One electron on the bare nuclei of C₄H₇P (SMILES C=C/C=C/P)

The 12 nuclei of C₄H₇P are fixed by this idealized Z-matrix, in bohr and degrees:
C1
C2 C1 2.55
C3 C2 2.75 C1 123
C4 C3 2.55 C2 123 C1 180
P5 C4 3.5 C3 120 C2 180
H6 C1 2.05 C2 120 C3 180
H7 C1 2.05 C2 122 C3 0
H8 C2 2.05 C1 119 H6 0
H9 C3 2.05 C2 117 C1 0
H10 C4 2.05 C3 121 C2 0
H11 P5 2.65 C4 98 C3 −150
H12 P5 2.7 C4 99 C3 −50
One nonrelativistic electron in ℝ³ has H = −½Δ − Σ Zᵢ/rᵢ in atomic units. We enclose the deepest levels of this ion, C₄H₇P⁴⁵⁺.

Bounds are rounded outwards (lower ones down, upper ones up). Percentages come from the printed numbers.

Near a nucleus Z, the other 11 attract by Φ + U₁ + U₂ + …, where the multipole Uₗ has the angular mean square (Mₗrˡ)²/(2l+1), so M₁ is the field. Its 1s level should be near e = −Z²/2 − Φ. Distances are shown rounded, but all sums use them unrounded.
P5: Φ = 6/9.91 + 6/7.88 + 6/5.26 + 6/3.5 + 1/11.8 + 1/10.1 + 1/8.60 + 1/5.47 + 1/4.84 + 1/2.65 + 1/2.7 ≈ 5.659, so e ≈ −118.159. The fields, 0.49 from C4, 0.22 from C3, 0.14 from H11, 0.14 from H12 and 7 more, combine to M₁ = 0.909; M₂ = 0.156 and M₃ = 0.063.

Cutting space into disjoint balls and their exterior, with Neumann conditions, lowers every level. For a nucleus alone in a ball of radius d, the slopes of hydrogen's regular s and p solutions at Zd give floors, in units of Z²: P (d = 1) has its first two levels above −0.501×225 and −0.126×225; C (d = 0.7) has no level under −0.522×36; H (d = 0.6) has no level under −2.557. In P5's ball the others attract by at most Σ Z/(distance − 1) ≈ 6/8.91 + 6/6.88 + 6/4.26 + 6/2.5 + 1/10.8 + 1/9.10 + 1/7.60 + 1/4.47 + 1/3.84 + 1/1.65 + 1/1.7, which rounds up to 7.4. The exterior's potential is harmonic, so it is lowest on some ball's surface. For each ball, here are that attraction, the floors under its first two levels, and the floor under the potential on its surface.
ball | others | first | second | surface
C1 | 9.8 | −28.6 | – | −18.4
C2 | 11.9 | −30.7 | – | −20.5
C3 | 13.1 | −31.9 | – | −21.7
C4 | 13.2 | −32.0 | – | −21.8
P5 | 7.4 | −120.2 | −35.8 | −22.4
H9 (the worst H) | 13.2 | −15.8 | – | −14.9
So at most one level lies under ρ = −35.8, set by P5's second level, and the ground energy is at least −120.2, against −1058 for the united atom. The balls tried give no ρ a full hartree above the 1s levels of C, so those aren't enclosed.

With that count, Temple's lower bound lies about σ²/(−35.8 − e) under the energy of a trial function with variance σ². A plain 1s has σ² ≈ M₁²/Z² + 9M₂²/2Z⁴ + 45M₃²/Z⁶. The factor 1 + Σ Uₗ(1/(lZ²) + r/((l+1)Z)), over l ≤ L, cancels those multipoles and gains about 9M₁²/4Z⁴ + 15M₂²/2Z⁶ + 525M₃²/8Z⁸.
P5: σ² ≈ 0.909²/225 + 0.156²/11250 + 0.063²/253125 ≈ 0.0037, and with every remainder bounded it is at most 0.0037, costing 0.0037/82.4 = 4.5×10⁻⁵. Polarizing gains 3.7×10⁻⁵ + 1.6×10⁻⁸ + 1.0×10⁻¹⁰, and leaves σ² ≤ 2.4×10⁻⁶, 2.7×10⁻⁸, 9.9×10⁻⁹ for L = 1, 2, 3.

Temple's and Ritz's bounds take 0.1 s of interval arithmetic. The table has the level's enclosure without polarization, its widths before rounding as L grows, and the best enclosure.
level | near | L=0 | widths at L=1, 2, 3 | best | width/Φ
1 | P5 | [−118.159270, −118.159225] | 3×10⁻⁸, 3×10⁻¹⁰, 1×10⁻¹⁰ | [−118.159261792, −118.159261791] | 2×10⁻⁸%

To more digits P5's e is in [−118.1592251, −118.1592250], so level 1 lies between 3.66×10⁻⁵ and 3.68×10⁻⁵ below it. The balls' −120.2 was 1.7% too low.